Lattice gas on a chain with the infinite-range repulsion 36/r², altered at short range

Each site of an infinite chain holds at most one classical particle, and every pair at distance r costs V(r) = 36/r², except that V(3) = 9. Bound the least energy per site, E₀, over all configurations of density θ = 1/5, 4/7, 3/5 or 7/10.

Bounds, including those on the terms of a sum, are rounded outwards (lower ones down, upper ones up) after allowing for numerical error, so even a round value can move by one in the last place. Gaps come from the printed bounds.

Number the particles along the chain. The distance from one to its k-th successor is an integer with mean k/θ. If a potential U is convex, Jensen's inequality says that it costs least when that distance takes only the two nearest integers. Summing over k gives Hubbard's lower bound.

Here V = 36, 9, 9, 9/4, 36/25, 1, … is not convex, as its second difference is −27/4 at r = 3. The greatest convex U below V differs from it in U(3) = 45/8.

Another bound treats distances below R exactly, by a linear program over the frequencies of R-site windows. The positive tail can be dropped, or kept as a convex potential by extending it linearly inwards. For R = 4 the extension is 117/25, 3.87 and 153/50 at r = 1, 2 and 3, which leaves 783/25, 5.13 and 297/50 for the windows. Hubbard's bound on the convex part is then added to theirs.

At θ = 1/5, k = 1 costs at least U(5) = 1.44 per particle. Each further step in k adds 5 to the distances, and all those terms add at least 0.92870. The sum, times θ, gives E₀ ≥ 0.47374. Particles at ⌊k/θ⌋ repeat 10000 and have just these distances, at all of which U = V, so they are a ground state, and the same series, rounded up, gives E₀ ≤ 0.47375.

At θ = 4/7, k = 1 to 4 cost at least (U(1) + 3U(2))/4 = 15.75, (U(3) + U(4))/2 = 3.9375, (3U(5) + U(6))/4 = 1.33 and U(7) ≥ 0.73469 per particle. Each further 4 in k adds 7 to the distances, and all those terms add at least 2.60962. The sum, times θ, gives E₀ ≥ 13.921. The most even pattern, 1101010 repeated, has E ≤ 14.886. Repeating 11101010101010 does better, with E ≤ 14.483. So Hubbard's bound leaves a gap of 3.9% of that energy. The table gives the lower bounds from windows, with their gaps.

R | tail dropped | tail kept
4 | 10.928 (25%) | 14.403 (0.55%)
6 | 12.259 (15%) | 14.456 (0.19%)
8 | 12.864 (11%) | 14.475 (0.055%)
10 | 13.208 (8.8%) | 14.480 (0.021%)

So 14.480 ≤ E₀ ≤ 14.483.

At θ = 3/5, k = 1 to 3 cost at least (U(1) + 2U(2))/3 = 18, (2U(3) + U(4))/3 = 4.5 and U(5) = 1.44 per particle. Each further 3 in k adds 5 to the distances, and all those terms add at least 3.699. The sum, times θ, gives E₀ ≥ 16.583. The most even pattern, 11010 repeated, has E ≤ 17.934. Repeating 1110101010 does better, with E ≤ 17.345. So Hubbard's bound leaves a gap of 4.4%.

R | tail dropped | tail kept
4 | 13.500 (22%) | 17.258 (0.50%)
6 | 14.912 (14%) | 17.332 (0.075%)
8 | 15.559 (10%) | 17.341 (0.023%)
10 | 15.930 (8.2%) | 17.341 (0.023%)

So 17.341 ≤ E₀ ≤ 17.345.

At θ = 7/10, k = 1 to 7 cost at least (4U(1) + 3U(2))/7 ≥ 24.42857, (U(2) + 6U(3))/7 ≥ 6.10714, (5U(4) + 2U(5))/7 ≥ 2.01857, (2U(5) + 5U(6))/7 ≥ 1.12571, (6U(7) + U(8))/7 ≥ 0.71009, (3U(8) + 4U(9))/7 ≥ 0.49503 and U(10) = 0.36 per particle. Each further 7 in k adds 10 to the distances, and all those terms add at least 2.35234. The sum, times θ, gives E₀ ≥ 26.318. The most even pattern, 1110110110 repeated, has E ≤ 28.344. Repeating 1110111010 does better, with E ≤ 27.679. So Hubbard's bound leaves a gap of 4.9%.

R | tail dropped | tail kept
4 | 22.500 (19%) | 27.668 (0.040%)
6 | 24.425 (12%) | 27.668 (0.040%)
8 | 25.319 (8.5%) | 27.677 (0.0072%)
10 | 25.778 (6.9%) | 27.677 (0.0072%)

So 27.677 ≤ E₀ ≤ 27.679.

The linear programs took 0.5 s.